Local energies for hard-core bosons on a graph of six sites and eight bonds

The bonds ⟨ij⟩ are 1–2, 1–3, 2–3, 2–4, 3–4, 4–5, 4–6, 5–6. N bosons, at most one to a site, have H = Σ [V nᵢnⱼ − t(bᵢ†bⱼ + bⱼ†bᵢ)]. Enclose the lowest eigenvalue E₀ for
  (a) N = 3; t = 2; V = −1
  (b) N = 3; t = 1; V = 4 on 1–2, 1–3, 2–3 and 1 elsewhere
  (c) N = 3; t = 1; V = −1

Bounds are rounded outwards (lower ones down, upper ones up). Percentages come from the rounded numbers as printed.

(a) No off-diagonal element is positive, so by Perron–Frobenius some ground state is nonnegative and has every symmetry. Up to the site permutations (2 3) and (5 6), the amplitudes (with their weights) are ψ₁ on 111000 (1), ψ₂ on 110100 (2), ψ₃ on 110010 (4), ψ₄ on 100110 (2), ψ₅ on 100011 (1), ψ₆ on 011100 (1), ψ₇ on 011010 (2), ψ₈ on 010110 (4), ψ₉ on 010011 (2), ψ₁₀ on 000111 (1). The weight w counts the configurations that share an amplitude. H is symmetric for the squared norm Σ wψ², and ⟨H⟩ = Σ wψ(Hψ)/Σ wψ². On the amplitudes, H acts as
  (Hψ)₁ = −3ψ₁ − 4ψ₂
  (Hψ)₂ = −2ψ₁ − 4ψ₂ − 4ψ₃ − 2ψ₆
  (Hψ)₃ = −2ψ₂ − 5ψ₃ − 2ψ₄ − 2ψ₇
  (Hψ)₄ = −4ψ₃ − 3ψ₄ − 2ψ₅ − 4ψ₈
  (Hψ)₅ = −4ψ₄ − ψ₅ − 4ψ₉
  (Hψ)₆ = −4ψ₂ − 3ψ₆ − 4ψ₇
  (Hψ)₇ = −4ψ₃ − 2ψ₆ − 3ψ₇ − 4ψ₈
  (Hψ)₈ = −2ψ₄ − 2ψ₇ − 6ψ₈ − 2ψ₉
  (Hψ)₉ = −2ψ₅ − 4ψ₈ − 3ψ₉ − 2ψ₁₀
  (Hψ)₁₀ = −4ψ₉ − 3ψ₁₀
The row sums are −7, −12, −11, −13, −9, −11, −13, −12, −11, −7, so E₀ ≥ −13 (Gershgorin).

For any positive ψ, the lowest level is a weighted average of the entry-by-entry ratios Hψ/ψ, as the overlap of ψ with that nonnegative ground state shows. So the least ratio is a lower bound (Barta), while ⟨H⟩ is an upper bound. ψ = (2, 4, 4, 5, 4, 4, 5, 5, 4, 2) gives Hψ = (−22, −44, −48, −59, −40, −48, −59, −58, −44, −22), with ratios −11, −11, −12, −11.8, −10, −12, −11.8, −11.6, −11, −11. The least gives E₀ ≥ −12, and ⟨H⟩ = (−44 − 352 − 768 − 590 − 160 − 192 − 590 − 1160 − 352 − 44)/(4 + 32 + 64 + 50 + 16 + 16 + 50 + 100 + 32 + 4) = −1063/92 ≤ −11.5543.

ψ = (6, 11, 12, 14, 9, 12, 15, 14, 10, 5) gives Hψ = (−62, −128, −140, −164, −105, −140, −173, −162, −114, −55), with ratios of about −10.33, −11.64, −11.67, −11.71, −11.67, −11.67, −11.53, −11.57, −11.4, −11. The least gives E₀ ≥ −82/7 ≥ −11.7143, and ⟨H⟩ = (−372 − 2816 − 6720 − 4592 − 945 − 1680 − 5190 − 9072 − 2280 − 275)/(36 + 242 + 576 + 392 + 81 + 144 + 450 + 784 + 200 + 25) ≤ −11.5843.

Hence −11.7143 ≤ E₀ ≤ −11.5843, a gap of 1.5% of the trial energy's depth below the best unsymmetrized configuration (at −3). Numerically (uncertified) E₀ ≈ −11.5882, so the lower bound has 97% of the slack.

(b) Now
  (Hψ)₁ = 12ψ₁ − 2ψ₂
  (Hψ)₂ = −ψ₁ + 4ψ₂ − 2ψ₃ − ψ₆
  (Hψ)₃ = −ψ₂ + 2ψ₃ − ψ₄ − ψ₇
  (Hψ)₄ = −2ψ₃ − ψ₅ − 2ψ₈
  (Hψ)₅ = −2ψ₄ + ψ₅ − 2ψ₉
  (Hψ)₆ = −2ψ₂ + 6ψ₆ − 2ψ₇
  (Hψ)₇ = −2ψ₃ − ψ₆ + 3ψ₇ − 2ψ₈
  (Hψ)₈ = −ψ₄ − ψ₇ − ψ₉
  (Hψ)₉ = −ψ₅ − 2ψ₈ − ψ₁₀
  (Hψ)₁₀ = −2ψ₉ + 3ψ₁₀
The row sums are 10, 0, −1, −5, −3, 2, −2, −3, −4, 1, so E₀ ≥ −5.

ψ = (1, 1, 2, 6, 6, 1, 3, 5, 6, 2) gives Hψ = (10, −2, −6, −20, −18, −2, −6, −15, −18, −6), with ratios of about 10, −2, −3, −3.33, −3, −2, −2, −3, −3, −3. The least gives E₀ ≥ −10/3 ≥ −3.3334, and ⟨H⟩ = (10 − 4 − 48 − 240 − 108 − 2 − 36 − 300 − 216 − 12)/(1 + 2 + 16 + 72 + 36 + 1 + 18 + 100 + 72 + 4) = −478/161 ≤ −2.9689.

ψ = (1, 2, 5, 16, 16, 2, 6, 12, 15, 5) gives Hψ = (8, −5, −14, −50, −46, −4, −18, −37, −45, −15), with ratios of about 8, −2.5, −2.8, −3.125, −2.875, −2, −3, −3.08, −3, −3. The least gives E₀ ≥ −25/8 = −3.125, and ⟨H⟩ = (8 − 20 − 280 − 1600 − 736 − 8 − 216 − 1776 − 1350 − 75)/(1 + 8 + 100 + 512 + 256 + 4 + 72 + 576 + 450 + 25) = −6053/2004 ≤ −3.0204.

Hence −3.125 ≤ E₀ ≤ −3.0204, a gap of 2.6% of the trial energy's depth below the best unsymmetrized configuration (at 1). Numerically E₀ ≈ −3.0277, so the lower bound has 93% of the slack.

(c) Now
  (Hψ)₁ = −3ψ₁ − 2ψ₂
  (Hψ)₂ = −ψ₁ − 3ψ₂ − 2ψ₃ − ψ₆
  (Hψ)₃ = −ψ₂ − 3ψ₃ − ψ₄ − ψ₇
  (Hψ)₄ = −2ψ₃ − 2ψ₄ − ψ₅ − 2ψ₈
  (Hψ)₅ = −2ψ₄ − ψ₅ − 2ψ₉
  (Hψ)₆ = −2ψ₂ − 3ψ₆ − 2ψ₇
  (Hψ)₇ = −2ψ₃ − ψ₆ − 2ψ₇ − 2ψ₈
  (Hψ)₈ = −ψ₄ − ψ₇ − 4ψ₈ − ψ₉
  (Hψ)₉ = −ψ₅ − 2ψ₈ − 2ψ₉ − ψ₁₀
  (Hψ)₁₀ = −2ψ₉ − 3ψ₁₀
The row sums are −5, −7, −6, −7, −5, −7, −7, −7, −6, −5, so E₀ ≥ −7.

ψ = (3, 5, 4, 5, 4, 6, 5, 5, 4, 3) gives Hψ = (−19, −32, −27, −32, −22, −38, −34, −34, −25, −17), with ratios of about −6.33, −6.4, −6.75, −6.4, −5.5, −6.33, −6.8, −6.8, −6.25, −5.67. The least gives E₀ ≥ −34/5 = −6.8, and ⟨H⟩ = (−57 − 320 − 432 − 320 − 88 − 228 − 340 − 680 − 200 − 51)/(9 + 50 + 64 + 50 + 16 + 36 + 50 + 100 + 32 + 9) = −679/104 ≤ −6.5288.

ψ = (9, 16, 14, 16, 10, 19, 18, 18, 12, 7) gives Hψ = (−59, −104, −92, −106, −66, −125, −119, −118, −77, −45), with ratios of about −6.56, −6.5, −6.57, −6.625, −6.6, −6.58, −6.61, −6.56, −6.42, −6.43. The least gives E₀ ≥ −53/8 = −6.625, and ⟨H⟩ = (−531 − 3328 − 5152 − 3392 − 660 − 2375 − 4284 − 8496 − 1848 − 315)/(81 + 512 + 784 + 512 + 100 + 361 + 648 + 1296 + 288 + 49) ≤ −6.5603.

Hence −6.625 ≤ E₀ ≤ −6.5603, a gap of 1.8% of the trial energy's depth below the best unsymmetrized configuration (at −3). Numerically E₀ ≈ −6.5612, so the lower bound has 99% of the slack.